A one-dimensional cluster A₂BC with contact forces

The real line holds two bosons A of mass 2, one particle B of mass 2 and one particle C of mass 9. H = Σpᵢ²/2mᵢ + Σgᵢⱼδ(xᵢ − xⱼ) over six pairs (ħ = 1), where g(AA) = 0, g(AB) = −1, g(AC) = −3 and g(BC) = −2. Is A₂BC stable, and where is the bottom E of its spectrum?

Decimal bounds, including those on the margin of stability, are rounded outwards (lower ones down, upper ones up). Percentages come from the printed bounds.

A pair of reduced mass μ has the cusp exp(−κ|x|), with κ = −μg: κ(AA) = 0 × 1 = 0, κ(AB) = 1 × 1 = 1, κ(AC) = 3 × 18/11 = 54/11 and κ(BC) = 2 × 18/11 = 36/11. So AB is bound at −½ × 1 × 1 = −1/2, AC is bound at −½ × 54/11 × 3 = −81/11 and BC is bound at −½ × 36/11 × 2 = −36/11.

Hall–Post: the internal kinetic energy is the sum of the pairs' relative ones with weights (mᵢ + mⱼ)/15, and each weight divides that pair's energy. That gives E ≥ −2 × (1/2)/(4/15) − 2 × (81/11)/(11/15) − (36/11)/(11/15) = −1245/44 ≥ −28.2955.

Barta: E is at least the least Hψ/ψ of any positive ψ. The product ψ of the six cusps cancels every δ, and decays in each gap at the rate a = Σκ of the pairs spanning it. With vᵢ = −∂ᵢ ln ψ/mᵢ, the six orderings up to reflection have
ordering | a | v | Hψ/ψ = −Σ½mv² | probability, rounded to sum to 1
AABC | 65/11, 130/11, 144/11 | −65/22, −65/22, −7/11, 16/11 | −4225/484 − 4225/484 − 49/121 − 1152/121 = −6627/242 | 0.0816
AACB | 65/11, 130/11, 58/11 | −65/22, −65/22, 8/11, 29/11 | −4225/484 − 4225/484 − 288/121 − 841/121 = −6483/242 | 0.2025
ABAC | 65/11, 101/11, 144/11 | −65/22, −18/11, −43/22, 16/11 | −4225/484 − 324/121 − 1849/484 − 1152/121 = −5989/242 | 0.1050
ABCA | 65/11, 101/11, 65/11 | −65/22, −18/11, 4/11, 65/22 | −4225/484 − 324/121 − 72/121 − 4225/484 = −5017/242 | 0.2326
ACAB | 65/11, 101/11, 58/11 | −65/22, −4/11, 43/22, 29/11 | −4225/484 − 72/121 − 1849/484 − 841/121 = −4863/242 | 0.2607
BAAC | 58/11, 101/11, 144/11 | −29/11, −43/22, −43/22, 16/11 | −841/121 − 1849/484 − 1849/484 − 1152/121 = −5835/242 | 0.1176
The least value, in AABC, proves E ≥ −6627/242 ≥ −27.3843. The probabilities go as 1/Πa, and averaging with their unrounded values gives E ≤ −23.1544.

The v need not be a gradient. Squaring ∂ᵢ + mᵢvᵢ proves E ≥ −max Σ½mv² whenever the separation speeds of two neighbours, before and after their exchange, add up to at least −2g: 0 for AA, 2 for AB, 6 for AC and 4 for BC. The optimum rounds to this, with v reversed and negated in mirror images.
ordering | v | Σ½mv²
AABC | −2.7, −2.7, −0.71, 1.35 | 23.28535
AACB | −2.72, −2.72, 0.64, 2.58 | 23.2964
ABAC | −2.9, −1.73, −1.72, 1.41 | 23.30775
ABCA | −3.11, −1.66, 0.34, 3.21 | 23.252
ACAB | −3.13, −0.41, 2.23, 2.78 | 23.25465
BAAC | −2.69, −1.86, −1.86, 1.42 | 23.2291
In ACAB, for instance, AC has 2.72 + 3.28 = 6 with CAAB, CA has 2.64 + 3.36 = 6 with AACB and AB has 0.55 + 1.45 = 2 with ACBA. Hence E ≥ −23.30775.

For an upper bound, let the rate in a gap depend freely on the two groups that it separates: a = 6 for A–ABC, 5.3 for B–A₂C, 12.9 for C–A₂B, 11.4 for A₂–BC and 9.4 for AB–AC.
ordering | probability | v | Σ½mv² | contacts Σga
AABC | 0.0864 | −3, −2.7, −0.75, 43/30 | 26.10 | −11.4 − 25.8 = −37.2
AACB | 0.2102 | −3, −2.7, 61/90, 2.65 | 25.38 | −34.2 − 10.6 = −44.8
ABAC | 0.1047 | −3, −1.7, −1.75, 43/30 | 24.20 | −6 − 9.4 − 38.7 = −54.1
ABCA | 0.2252 | −3, −1.7, 17/45, 3 | 21.53 | −6 − 18.8 − 18 = −42.8
ACAB | 0.2549 | −3, −17/45, 2.05, 2.65 | 20.87 | −18 − 28.2 − 5.3 = −51.5
BAAC | 0.1186 | −2.65, −2.05, −1.75, 43/30 | 23.53 | −5.3 − 38.7 = −44
The unrounded entries give E ≤ −23.1984, and sums of 3, 8 and 24 such functions, with identical particles told apart and then symmetrized, give −23.2058, −23.2247 and −23.2285 (0.54 s).

Against E ≤ −23.2285, relative gaps are 22% for Hall–Post, 18% for Barta and 0.17% for the unrounded v, whose bound is −23.2690 (8 ms). Uncertified, the optimum's multipliers (and the trial state) give probability 0.241 (0.250) to ACAB, 0.216 (0.219) to ABCA and 0.222 (0.215) to AACB, the trial state's three likeliest orderings, while ⟨δ⟩ is 2.79 (2.86) for AA, 2.99 (2.98) for AB, 5.31 (5.30) for AC and 4.34 (4.35) for BC.

The same bound on the fragments gives thresholds of at least −14.8511 for B + A₂C, at least −13.0918 for A + ABC, −173/22 for AB + AC, −36/11 for A₂ + BC and at least −1.0718 for C + A₂B. So A₂BC is stable, by at least 8.3774, or about 36% of |E|.